Rydberg blockade on a king's graph with vacancies (29 atoms), at detuning Δ = 0

29 atoms sit on a square grid of spacing 1 (dots are empty):
  1  2  3  4  .  5
  6  7  8  9 10 11
  . 12 13  . 14 15
 16 17  . 18  . 19
 20  . 21 22  . 23
 24 25 26 27 28 29
A radius of 1.6 blockades 64 pairs. No such pair may be doubly excited. In units of half the Rabi frequency, H = −Σ σˣᵢ − Δk on the allowed configurations, where k counts excited atoms and Δ = 0. Bound the lowest energy E₀.

Bounds, including those on Hψ/ψ, ⟨k⟩ and the cliques' levels, are rounded outwards (lower ones down, upper ones up). Widths come from the printed bounds.

Keeping the blockade only inside the cliques {1,2,6,7}, {3,4,8,9}, {5,10,11}, {12,16,17}, {13,18}, {14,15,19}, {20,24,25}, {21,22,26,27}, {23,28,29} enlarges the space, which can only lower the energy. Each clique is then a superatom whose drive grows as √size, with lowest level −√4 = −2, −√3 > −1.733 and −√2 > −1.415, so E₀ ≥ −3×2 − 5×1.733 − 1.415 = −16.08.

Off-diagonal elements are ≤ 0, so E₀ ≥ min Hψ/ψ for any ψ > 0 (Barta). The N(k) configurations with k excitations leave at most F(k) atoms free to be excited. Take ψ = 0.58ᵏ. Then Hψ/ψ (last column) is lowest for an excited set that leaves the most free:
k | N | such a set | its free atoms | F | −k/0.58 − 0.58F ≥
0 | 1 | {} | {1…29} | 29 | −16.82
1 | 29 | {5} | {1,2,3,4,6,7,8,9,12…29} | 26 | −16.81
2 | 342 | {5,15} | {1,2,3,4,6,7,8,9,12,13,16,17,18,20…29} | 23 | −16.79
3 | 2135 | {5,15,23} | {1,2,3,4,6,7,8,9,12,13,16,17,18,20,21,22,24,25,26,27} | 20 | −16.78
4 | 7706 | {5,15,16,24} | {1,2,3,4,6,7,8,9,13,18,21,22,23,26,27,28,29} | 17 | −16.76
5 | 16,534 | {5,15,16,23,24} | {1,2,3,4,6,7,8,9,13,18,21,22,26,27} | 14 | −16.75
6 | 20,930 | {5,15,16,18,24,26} | {1,2,3,4,6,7,8,9,23,28,29} | 11 | −16.73
7 | 14,977 | {5,15,16,18,23,24,26} | {1,2,3,4,6,7,8,9} | 8 | −16.71
8 | 5465 | {1,3,5,13,14,16,23,24} | {21,22,26,27} | 4 | −16.12
9 | 765 | {1,3,5,12,15,18,20,23,26} | {} | 0 | −15.52
So this ψ gives E₀ ≥ −16.82. From above, ψ = 0.5ᵏ weights the rows by N×0.25ᵏ ≈ 1, 7.25, 21.4, 33.4, 30.1, 16.1, 5.11, 0.914, 0.0834, 0.00292. The unrounded weights give ⟨k⟩ ≥ 3.372, so E₀ ≤ −(2/0.5)⟨k⟩ ≤ −13.48.

Now let ψ be any function of k. Barta gives E₀ ≥ −16.72 if every ratio r(k) = ψ(k+1)/ψ(k) has F(k)r(k) ≤ 16.72 − k/r(k−1). Rounding each down:
  r(0) = 16.72/29 → 0.576551
  r(1) = (16.72 − 1/0.576551)/26 → 0.576367
  r(2) = (16.72 − 2/0.576367)/23 → 0.576086
  r(3) = (16.72 − 3/0.576086)/20 → 0.575622
  r(4) = (16.72 − 4/0.575622)/17 → 0.574764
  r(5) = (16.72 − 5/0.574764)/14 → 0.572912
  r(6) = (16.72 − 6/0.572912)/11 → 0.567926
  r(7) = (16.72 − 7/0.567926)/8 → 0.549306
  r(8) = (16.72 − 8/0.549306)/4 → 0.539042
and finally 16.72 − 9/0.539042 ≈ 0.024 ≥ 0. This is a tridiagonal eigenproblem with squared off-diagonals (k+1)F(k) = 29, 52, 69, 80, 85, 84, 77, 64, 36. Rayleigh's upper bound replaces F(k) by its mean (k+1)N(k+1)/N(k), giving 29, 2²×342/29 ≈ 47.2, 3²×2135/342 ≈ 56.2, 4²×7706/2135 ≈ 57.7, 5²×16534/7706 ≈ 53.6, 6²×20930/16534 ≈ 45.6, 7²×14977/20930 ≈ 35.1, 8²×5465/14977 ≈ 23.4, 9²×765/5465 ≈ 11.3.

Barta's and Rayleigh's bounds, each optimized separately, with parameters counted after symmetry and widths relative to the 13.875 that driving provably gains:
  ψ(k), from the two tridiagonal eigenvalues (9 parameters): [−16.7200, −13.5180], 23%
  a factor per excited atom (29 parameters, 0.9 s): [−15.9758, −13.8197], 16%
  × a function of k (37 parameters, 2 s): [−15.4694, −13.8259], 12%
  × a factor per free atom (62 parameters, 8 s): [−14.1984, −13.8713], 2.4%
  eigenvector (all 68,884 configurations, 0.3 s): [−13.8751, −13.8750]

Elsewhere ψ(k) gives [−6.25, −5.76] at Δ = −4, [−28.54, −23.59] at Δ = 2 and [−181.79, −180.56] at Δ = 20. For large Δ the ends approach −9Δ − 36/Δ and −9Δ − 11.3/Δ.